Consistent marginals for the spin-1 compass J₁–J₂ chain with biquadratic exchange

Each site n ∈ ℤ has a spin Sₙ of length 1 (ħ = 1), and

H = Σₙ [SˣₙSˣₙ₊₁ + 0.25 SᶻₙSᶻₙ₊₂ + 0.5 (Sₙ·Sₙ₊₁)²].

Bound the ground-state energy per site, e, by requiring a cluster's density matrix to look translation invariant.

Gaps and percentages come from the printed, rounded numbers, unless stated otherwise.

On S₁S₂S₃, sharing each term equally among its copies gives

K = (1/2) (Sˣ₁Sˣ₂ + Sˣ₂Sˣ₃) + (1/4) [Sᶻ₁Sᶻ₃ + (S₁·S₂)² + (S₂·S₃)²],

whose translates add up to H. The sectors of K begin at −0.199 for even parity of the number of steps down from all spins up and −0.2446 for odd. So e ≥ −0.2446 (bounds are verified and rounded outwards). Averaged over translations, the true state has the same reduced density matrix (marginal) on S₁S₂ and S₂S₃, and minimizing ⟨K⟩ under that condition raises the bound to −0.2232. To see what matters, each row below requires one more operator to have the same mean on all its copies in the cluster. Each was picked for its gain and simplicity, from up to 13 tried at that step.

operator | copies' means in the previous optimal density matrix | e ≥ | part of the full gain so far
(Sᶻₙ)² | 0.72, 0.45, 0.72 | −0.2238 | 97%
(Sˣₙ)² | 0.942, 0.936, 0.942 | −0.2236 | 98%

The multipliers of these conditions add terms that cancel between translates. Rounded, they give the certificate

K′ = 0.5 Sˣ₁Sˣ₂ + 0.5 Sˣ₂Sˣ₃ + 0.25 Sᶻ₁Sᶻ₃ + 0.25 (S₁·S₂)² + 0.25 (S₂·S₃)² + 0.05 (Sᶻ₁)² − 0.1 (Sᶻ₂)² + 0.05 (Sᶻ₃)² + 0.05 (Sˣ₁)² − 0.1 (Sˣ₂)² + 0.05 (Sˣ₃)².

The sectors of K′ begin at −0.2243 for even parity and −0.223 for odd. So e ≥ −0.2243. The last row's −0.2236 uses the multipliers before rounding, and the full −0.2232 uses all the conditions, in separate certificates.

On S₁…S₄, equal shares give −0.2312, and equal marginals on S₁S₂S₃ and S₂S₃S₄ give −0.1910.

operator | copies' means in the previous optimal density matrix | e ≥ | part of the full gain so far | lost if only this row is dropped (from unrounded values)
SˣₙSˣₙ₊₁ | −0.93, −0.67, −0.93 | −0.1959 | 88% | 13%
(Sˣₙ)²(Sˣₙ₊₁)² | 0.949, 0.933, 0.949 | −0.1954 | 89% | 3%
SᶻₙSᶻₙ₊₁(Sᶻₙ₊₂)² | 0.033, 0.010 | −0.1946 | 91% | 8%
SʸₙSʸₙ₊₁ | 0.100, 0.124, 0.102 | −0.1929 | 95% | 3%
(Sˣₙ)² | 0.957, 0.960, 0.959, 0.958 | −0.1926 | 96% | 3%
(Sₙ·Sₙ₊₁)² | 1.349, 1.337, 1.348 | −0.1918 | 98% | 2%

Rounded, the multipliers of these conditions give

K″ = 0.12 Sˣ₁Sˣ₂ + 0.75 Sˣ₂Sˣ₃ + 0.13 Sˣ₃Sˣ₄ + 0.125 Sᶻ₁Sᶻ₃ + 0.125 Sᶻ₂Sᶻ₄ + 0.24 (S₁·S₂)² + 0.05 (S₂·S₃)² + 0.21 (S₃·S₄)² + 0.29 (Sˣ₁)²(Sˣ₂)² − 0.45 (Sˣ₂)²(Sˣ₃)² + 0.16 (Sˣ₃)²(Sˣ₄)² + 0.18 Sᶻ₁Sᶻ₂(Sᶻ₃)² − 0.18 Sᶻ₂Sᶻ₃(Sᶻ₄)² − 0.07 Sʸ₁Sʸ₂ + 0.11 Sʸ₂Sʸ₃ − 0.04 Sʸ₃Sʸ₄ − 0.35 (Sˣ₁)² + 0.22 (Sˣ₂)² + 0.33 (Sˣ₃)² − 0.2 (Sˣ₄)².

The sectors of K″ begin at −0.1927 for even parity and −0.189 for odd. So e ≥ −0.1927. The last row's −0.1918 uses the multipliers before rounding, and the full −0.1910 uses all the conditions, in separate certificates.

Matrix-product states of bond dimension χ give e ≤ −0.104 (χ = 2), −0.1515 (χ = 4) and −0.1528 (χ = 8 to 32). The best product state found has 0.0000, so the correlation energy is about 0.1528. The table's three lower bounds impose no condition, equal means for the terms of H, and equal marginals. The gap from the third to −0.1528 is given relative to the correlation energy.

cluster | states | no condition | terms of H | marginals | gap | time
S₁S₂S₃ | 27 | −0.2446 | −0.2446 | −0.2232 | 46% | 0.04 s
S₁…S₄ | 81 | −0.2312 | −0.1957 | −0.1910 | 25% | 0.08 s
S₁…S₅ | 243 | −0.1921 | −0.169 | −0.1601 | 4.8% | 2 s

Hence −0.1601 ≤ e ≤ −0.1528. The lower bound comes from the marginals on S₁…S₅, by a separate certificate that is not printed. On S₁…S₅, operators outside H close 55% of the gap left at −0.169.

uncertified mean | optimum on 3 spins | on 5 | trial state
SˣₙSˣₙ₊₁ | −0.832 | −0.851 | −0.859
SᶻₙSᶻₙ₊₂ | −0.166 | −0.049 | −0.032
(Sₙ·Sₙ₊₁)² | 1.300 | 1.407 | 1.428
(Sᶻₙ)² | 0.543 | 0.529 | 0.528
(Sˣₙ)² | 0.939 | 0.951 | 0.945

The optimum has entropy 0.95 bits on S₁S₂S₃ but 1.46 on S₁S₂, a drop that no translation-invariant state can have. On S₁…S₅ the drop is 0.27 bits.

With coefficient g on O = (Sₙ·Sₙ₊₁)², equal marginals within S₁…S₄ and freshly optimized trial states with χ ≤ 16 give:

g | e ≥ | e ≤ | product state | gap | ⟨O⟩ at the optimum | in the trial state
0.25 | −0.559 | −0.541 | −0.500 | 44% | 1.614 | 1.697
0.5 | −0.1910 | −0.1528 | 0.0000 | 25% | 1.352 | 1.428
0.75 | 0.127 | 0.181 | 0.375 | 28% | 1.208 | 1.253
1 | 0.418 | 0.480 | 0.667 | 33% | 1.131 | 1.155
1.5 | 0.964 | 1.033 | 1.200 | 41% | 1.063 | 1.070